Three-index conditions on a few orbitals: doublet TiCl, (9e, 9o)

The bond length is set to 2.17 Å. H is the Coulomb Hamiltonian of 9 electrons in the 9 natural orbitals of a ²A₁ CASSCF/cc-pVDZ solution, with 15 inner orbitals (9 a₁, 3 b₁, 3 b₂) kept full. This finite model is defined by its integrals in double precision, and its lower bounds say nothing about the continuum.

Orbitals (C2v labels; main atomic weights; outer means beyond the valence shells):
1 (a₁): σ on Cl; Cl 3p 82%, Cl 3s 13%
2 (b₁), 3 (b₂): Cl 3pπ
4 (a₁): σ on Ti; Ti 4s 55%, Ti 3d 41%
5 (a₁): Ti 3dδ
6 (a₁): σ on Ti; Ti 3d 51%, Ti 4s 28%, non-valence 13%
7 (b₁), 8 (b₂): outer Cl dπ
9 (a₂): outer Cl dδ

The determinant Φ with occupations |222210000⟩ and unpaired spins up lies at −1307.9324 hartree. E is H's lowest doublet eigenvalue, in millihartree (mEh) from there, and −E will be called the correlation energy. On which orbitals must T1 and T2′ be imposed to mend the DQG lower bound?

Energy bounds are rounded outwards (lower ones down, upper ones up). The gaps and percentages that follow come from the printed numbers.

⟨H⟩ is linear in the one- and two-electron density matrices (the moments), so its minimum under conditions that every state obeys is a lower bound, here certified in interval arithmetic. The minimizing moments are called the optimum. With annihilators a, occupations n = a†a and their total N, ⟨B†B⟩ ≥ 0 for any linear combination B of monomials aa (D), a†a† (Q) or a†a (G). For aaa (T1) or a†aa (T2), the three-electron terms cancel in ⟨B†B + BB†⟩ ≥ 0. T2′ is ⟨B†B + CC†⟩ ≥ 0, where C is of type a†aa and B adds single annihilators to it. With S_z = S = 1/2, the sum rules are ⟨X(N↑ − 5)⟩ = ⟨X(N↓ − 4)⟩ = ⟨XS₊⟩ = 0 for X = 1 or a†a.

Full CI (2,224 ²A₁ functions) gives a state Ψ with the leading weights |222210000⟩ 0.655, |222012000⟩ 0.165, |222111000⟩ 0.157, |211210110⟩ 0.0027, |121210101⟩ 0.0017, |112210011⟩ 0.0017 and occupations 1.985, 1.985, 1.985, 1.501, 1.000, 0.500, 0.016, 0.016, 0.011. Ψ proves E ≤ −91.8798 and is numerically exact, so a lower bound's gap to that is its own slack. DQG gives E ≥ −106.97 in 1.3 s, a gap of 15.0902 mEh, or 16% of the correlation energy.

Restricted to k orbitals, T1 and T2′ are matrices with one row for each operator, or C(2k,3) + 2k C(2k,2) + 2k rows. The DQG optimum, with (uncertified) occupations 1.978, 1.977, 1.977, 1.514, 1.002, 0.495, 0.021, 0.021, 0.015, violates them by over 10⁻⁵ on 16 of the 36 pairs, 74 of the 84 triples and 126 of the 126 quadruples of orbitals. An eigenvalue is the least value of a condition's mean square over B with coefficients of norm 1. Each line below adds the conditions on one of the most violated sets to DQG, or on all sets of a size at once, as separate matrices.
orbitals | rows | lowest eigenvalue | E ≥ | DQG gap closed
{2,8} | 32 | −0.0034 | −106.77 | 1.3%
{3,7} | 32 | −0.0034 | −106.77 | 1.3%
{1,4,6} | 116 | −0.0051 | −106.74 | 1.5%
{2,8,9} | 116 | −0.0047 | −106.19 | 5.2%
{3,7,9} | 116 | −0.0047 | −106.19 | 5.2%
{1,2,8,9} | 288 | −0.0080 | −103.54 | 23%
{1,3,7,9} | 288 | −0.0080 | −103.54 | 23%
{1,4,5,6} | 288 | −0.0064 | −106.27 | 4.6%
{1,4,6,7} | 288 | −0.0060 | −106.66 | 2.1%
all pairs | 1152 | – | −106.63 | 2.3%

Now grow the best of those quadruples, 1 [σ on Cl], 3 [Cl 3pπ], 7 [outer Cl dπ] and 9 [outer Cl dδ], by adding each time the orbital that exposes the lowest eigenvalue. The DQG optimum violates T1 on the set. Take B₁ = a₉↓a₇↓a₇↑, B₂ = a₉↓a₁↓a₁↑ and B₃ = a₉↓a₃↓a₃↑ (braces are anticommutators).
rounded mean of | Ψ | DQG
{B₁†, B₁} = n₇↑n₇↓n₉↓ + (1−n₇↑)(1−n₇↓)(1−n₉↓) = 1 − n₇↑ − n₇↓ − n₉↓ + n₇↑n₇↓ + n₇↑n₉↓ + n₇↓n₉↓ | 0.98426 | 0.98801
{B₂†, B₂} = n₁↑n₁↓n₉↓ + (1−n₁↑)(1−n₁↓)(1−n₉↓) | 0.00687 | 0.01018
{B₃†, B₃} = n₃↑n₃↓n₉↓ + (1−n₃↑)(1−n₃↓)(1−n₉↓) | 0.00510 | 0.00167
{B₁†, B₂} = [n₉↓ + (1−n₉↓)]a†₇↑a†₇↓a₁↓a₁↑ = a†₇↑a†₇↓a₁↓a₁↑ | −0.04471 | −0.06038
{B₁†, B₃} = [n₉↓ + (1−n₉↓)]a†₇↑a†₇↓a₃↓a₃↑ = a†₇↑a†₇↓a₃↓a₃↑ | −0.00718 | 0.00571
{B₂†, B₃} = [n₉↓ + (1−n₉↓)]a†₁↑a†₁↓a₃↓a₃↑ = a†₁↑a†₁↓a₃↓a₃↑ | 0.00280 | 0.00343
For B = B₁ + 10B₂ − 19B₃, the last column gives ⟨B†B + BB†⟩ = 0.98801 + 100×0.01018 + 361×0.00167 − 20×0.06038 − 38×0.00571 − 380×0.00343 = −0.11910, against 1.82700 in Ψ.
The DQG optimum violates T2′ on the set. Take B₁ = a†₃↓a₇↓a₁↑ and B₂ = a†₃↑a₇↑a₁↑.
rounded mean of | Ψ | DQG
{B₁†, B₁} = n₁↑(1−n₃↓)n₇↓ + (1−n₁↑)n₃↓(1−n₇↓) = n₃↓ − n₁↑n₃↓ + n₁↑n₇↓ − n₃↓n₇↓ | 0.0053 | 0.0002
{B₂†, B₂} = n₁↑(1−n₃↑)n₇↑ + (1−n₁↑)n₃↑(1−n₇↑) | 0.0047 | 0.0000
{B₁†, B₂} = −[n₁↑ + (1−n₁↑)]a†₃↑a†₇↓a₇↑a₃↓ = −a†₃↑a†₇↓a₇↑a₃↓ | −0.0008 | −0.0020
In the last column B₂ has a mean square of about zero, which by Cauchy–Schwarz leaves no room for such a cross term. For B = B₁ + B₂, ⟨B†B + BB†⟩ = 0.0002 + 0.0000 − 2×0.0020 = −0.0038, against 0.0084 in Ψ. With 288 rows on {1,3,7,9} (1.4 s), E ≥ −103.54: 23% of the DQG gap is closed.

Adding orbital 2, 4, 5, 6 or 8 would expose an eigenvalue of −0.0041, −0.0031, −0.0024, −0.0036 or −0.0040, so 2 [Cl 3pπ] is next. The previous optimum violates T1 on the enlarged set. Take B₁ = a₉↓a₇↓a₇↑ and B₂ = a₉↓a₂↓a₂↑.
rounded mean of | Ψ | optimum
{B₁†, B₁} = n₇↑n₇↓n₉↓ + (1−n₇↑)(1−n₇↓)(1−n₉↓) = 1 − n₇↑ − n₇↓ − n₉↓ + n₇↑n₇↓ + n₇↑n₉↓ + n₇↓n₉↓ | 0.9843 | 0.9853
{B₂†, B₂} = n₂↑n₂↓n₉↓ + (1−n₂↑)(1−n₂↓)(1−n₉↓) | 0.0051 | 0.0020
{B₁†, B₂} = [n₉↓ + (1−n₉↓)]a†₇↑a†₇↓a₂↓a₂↑ = a†₇↑a†₇↓a₂↓a₂↑ | −0.0482 | −0.0610
In the last column the cross term's size exceeds the Cauchy–Schwarz limit √(0.9853×0.0020) = 0.0444. For B = B₁ + 12B₂, ⟨B†B + BB†⟩ = 0.9853 + 144×0.0020 − 24×0.0610 = −0.1907, against 0.5619 in Ψ.
The previous optimum violates T2′ on the enlarged set. Take B₁ = a†₂↓a₉↑a₇↑, B₂ = a†₁↓a₃↑a₂↑ and B₃ = a†₇↓a₉↑a₂↑, with {B₁†, B₂} = 0.
rounded mean of | Ψ | optimum
{B₁†, B₁} = (1−n₂↓)n₇↑n₉↑ + n₂↓(1−n₇↑)(1−n₉↑) = n₂↓ − n₂↓n₇↑ − n₂↓n₉↑ + n₇↑n₉↑ | 0.9835 | 0.9858
{B₂†, B₂} = (1−n₁↓)n₂↑n₃↑ + n₁↓(1−n₂↑)(1−n₃↑) | 0.0061 | 0.0068
{B₃†, B₃} = n₂↑(1−n₇↓)n₉↑ + (1−n₂↑)n₇↓(1−n₉↑) | 0.0043 | 0.0039
{B₁†, B₃} = −[n₉↑ + (1−n₉↑)]a†₇↑a†₇↓a₂↓a₂↑ = −a†₇↑a†₇↓a₂↓a₂↑ | 0.0482 | 0.0610
{B₂†, B₃} = [n₂↑ + (1−n₂↑)]a†₃↑a†₇↓a₉↑a₁↓ = a†₃↑a†₇↓a₉↑a₁↓ | 0.0016 | 0.0028
For B = B₁ + 5B₂ − 13B₃, the last column gives ⟨B†B + BB†⟩ = 0.9858 + 25×0.0068 + 169×0.0039 − 26×0.0610 − 130×0.0028 = −0.1351, against 0.4015 in Ψ. With 580 rows on {1,2,3,7,9} (1.7 s), E ≥ −100.97: 40% of the DQG gap is closed.

Adding orbital 4, 5, 6 or 8 would expose an eigenvalue of −0.0032, −0.0027, −0.0046 or −0.0073, so 8 [outer Cl dπ] is next. The previous optimum violates T1 on the enlarged set. For B = a₈↑a₃↑a₁↑, {B†, B} = n₁↑n₃↑n₈↑ + (1−n₁↑)(1−n₃↑)(1−n₈↑) = 1 − n₁↑ − n₃↑ − n₈↑ + n₁↑n₃↑ + n₁↑n₈↑ + n₃↑n₈↑ has the mean 0.0007 in Ψ, but −0.0020 in that optimum.
The previous optimum violates T2′ on the enlarged set. Take B₁ = a†₈↓a₇↓a₃↑ and B₂ = a†₇↑a₈↑a₃↑.
rounded mean of | Ψ | optimum
{B₁†, B₁} = n₃↑n₇↓(1−n₈↓) + (1−n₃↑)(1−n₇↓)n₈↓ = n₈↓ + n₃↑n₇↓ − n₃↑n₈↓ − n₇↓n₈↓ | 0.0077 | 0.0095
{B₂†, B₂} = n₃↑(1−n₇↑)n₈↑ + (1−n₃↑)n₇↑(1−n₈↑) | 0.0041 | −0.0002
{B₁†, B₂} = [n₃↑ + (1−n₃↑)]a†₇↑a†₇↓a₈↓a₈↑ = a†₇↑a†₇↓a₈↓a₈↑ | 0.0027 | 0.0037
The last column's −0.0002 for B₂ is already impossible, and the cross term makes it worse. For B = B₁ − 2B₂, ⟨B†B + BB†⟩ = 0.0095 − 4×0.0002 − 4×0.0037 = −0.0061, against 0.0133 in Ψ. With 1,024 rows on {1,2,3,7,8,9} (2.1 s), E ≥ −95.19: 78% of the DQG gap is closed.

Adding orbital 4, 5 or 6 would expose an eigenvalue of −0.0022, −0.0021 or −0.0032, so 6 [σ on Ti] is next. With 1,652 rows on {1,2,3,6,7,8,9} (3.6 s), E ≥ −93.422: 90% of the DQG gap is closed.

Adding orbital 4 or 5 would expose an eigenvalue of −0.0049 or −0.0022, so 4 [σ on Ti] is next. With 2,496 rows on {1,2,3,4,6,7,8,9} (8.1 s), E ≥ −92.799: 94% of the DQG gap is closed.

Orbital 5 [Ti 3dδ] comes last. With 3,588 rows on {1,2,3,4,5,6,7,8,9} (21 s), E ≥ −92.0248: 99.0% of the DQG gap is closed, and 0.1450 mEh (0.16% of the correlation energy) is left.

So 6 of the 9 orbitals, with 29% of the rows, bring 79% of what all 9 gain.